The Ising ferromagnet in a field on the edge-decorated cubic lattice, from its Lee–Yang zeros

The infinite edge-decorated cubic lattice has sites A, B, C and D in each cell (r₁,r₂,r₃). The bonds are A–C, A–C(0,0,−1), B–C, B–C(−1,0,0), C–D, C–D(0,−1,0) and their translates, where a bare letter means cell 0. Relative to all spins up, each bond of unlike spins has weight u = e^(−2βJ) = 2/3, and each down spin z = e^(−2βh) = 1/3. Bound p = lim (ln Z)/N per site.

Bounds, including that on the zeros' angle, are rounded outwards (lower ones down, upper ones up). Gaps come from the printed numbers.

By Lee and Yang all zeros lie at z = e^(iθ), so p is the mean of g(x) = ½ ln(4/9 + (1/3)x) over x = 2 − 2cos θ in [0, 4], and g's derivatives alternate in sign. The cluster expansion p = Σ bₖzᵏ gives cₖ = ⟨cos kθ⟩ = −k bₖ, and then ⟨x⟩ = 2 − 2c₁, ⟨x²⟩ = 6 − 8c₁ + 2c₂, and so on.

A cell has three sites of coordination 2 and one site of coordination 6, six bonds, no triangles and no four-rings. Expanding the density of down spins on Weitz's tree of self-avoiding walks gives, per cell of four sites:
4b₁ = 3u² + u⁶, so c₁ = −259/729
4b₂ = −(3/2)u⁴ + 6u⁶ − 6u⁸ − (1/2)u¹², so c₂ ≈ 0.003756
4b₃ = 16u⁶ − 36u⁸ + 24u¹⁰ − 12u¹² + 9u¹⁴ + (1/3)u¹⁸, so c₃ ≈ −0.2661
4b₄ = 20u⁶ − (363/4)u⁸ + 156u¹⁰ − 185u¹² + 174u¹⁴ − 81u¹⁶ + 18u¹⁸ − 12u²⁰ − (1/4)u²⁴, so c₄ ≈ 0.02440
4b₅ = 15u⁶ − 120u⁸ + (2253/5)u¹⁰ − 1076u¹² + 1626u¹⁴ − 1452u¹⁶ + 857u¹⁸ − 480u²⁰ + 189u²² − 24u²⁴ + 15u²⁶ + (1/5)u³⁰, so c₅ ≈ 0.03166
4b₆ = 6u⁶ − 90u⁸ + 780u¹⁰ − 3428u¹² + 8226u¹⁴ − 12048u¹⁶ + 12488u¹⁸ − 10416u²⁰ + 6540u²² − 2726u²⁴ + 1020u²⁶ − (729/2)u²⁸ + 30u³⁰ − 18u³² − (1/6)u³⁶, so c₆ ≈ −0.01328
The next cₖ are about 0.0903, 0.0339, −0.0280, 0.0385, −0.0447.

For k = 0, 1, …, the moments mₖ = ⟨xᵏ⟩ begin 1, 1976/729, 4703126/531441, then about 31.2357, 114.308, 426.491. The means of (4 − x)xᵏ begin 940/729, 1058890/531441, then about 4.16339, 10.6348, 30.7404. These means, and the rules and series below, use the unrounded cₖ.

A Gauss, Radau or Lobatto rule replaces the spectrum by a few weighted nodes with the same moments up to order K, fixing none, one or both ends of x's range as nodes. The others are the roots of a polynomial that is orthogonal under the weight which vanishes at those ends. The rule integrates a Hermite interpolant of g, whose remainder has one sign, so rules with a node at 0 give lower bounds and the others upper bounds.
K = 1: Lobatto gives (235/729) g(0) + (494/729) g(4) ≈ −0.131 + 0.195, so p ≥ 0.064.
   Gauss gives g(1976/729), so p ≤ 0.150.
K = 2: Radau gives 0.1698 g(0) + 0.8302 g(3.265) ≈ −0.069 + 0.177, so p ≥ 0.108.
   Radau gives 0.5253 g(1.545) + 0.4747 g(4) ≈ −0.011 + 0.137, so p ≤ 0.126.
K = 3: Lobatto gives 0.0839716 g(0) + 0.4991226 g(2.089545) + 0.416906 g(4) ≈ −0.034048 + 0.032910 + 0.119936, so p ≥ 0.1187.
   Gauss, from the roots of x² − 4.82348x + 4.22458, gives 0.3816 g(1.150) + 0.61842 g(3.6734) ≈ −0.03606 + 0.15837, so p ≤ 0.1224.
K = 4: Radau, from the roots of x² − 5.26320x + 5.66024, gives 0.0430659 g(0) + 0.392985 g(1.5068) + 0.563949 g(3.75636) ≈ −0.01746 − 0.01076 + 0.14905, so p ≥ 0.12083.
   Radau, from the roots of x² − 3.873941x + 2.757318, gives 0.2934 g(0.9397) + 0.367313 g(2.93424) + 0.33926 g(4) ≈ −0.04071 + 0.06473 + 0.09760, so p ≤ 0.12162.

Gaps are relative to the last row's midpoint, p ≈ 0.121, and K = 9 is skipped.
K | p ≥ | p ≤ | gap/p
5 | 0.12125 | 0.12145 | 0.17%
6 | 0.121365 | 0.121410 | 0.037%
7 | 0.121390 | 0.121402 | 0.0099%
8 | 0.1213963 | 0.1213992 | 0.0024%
10 | 0.12139837 | 0.12139855 | 0.00015%
11 | 0.121398466 | 0.121398511 | 3.7×10⁻⁵%
These rules and 11 exact moments took 0.7 s. The cluster expansion begins with about 0.1184 − 0.0002087 + 0.003285 − 7.531×10⁻⁵ ≈ 0.1214. Over a range of z, K = 8 gives:
z | p ≥ | p ≤
1/10 | 0.035597 | 0.035598
1/4 | 0.090058 | 0.090059
1/3 | 0.121396 | 0.121400
1/2 | 0.187544 | 0.187613
3/4 | 0.2967 | 0.2980
9/10 | 0.3659 | 0.3702

The magnetization is M = ⟨(8/9)/(4/9 + (1/3)x)⟩. That function's derivatives have the opposite signs, so the K = 11 rules swap sides and give 0.74518861 ≤ M ≤ 0.74518957. The lowest node of the upper rule for p, x = 0.5109, proves that zeros come within 0.731 radians of z = 1.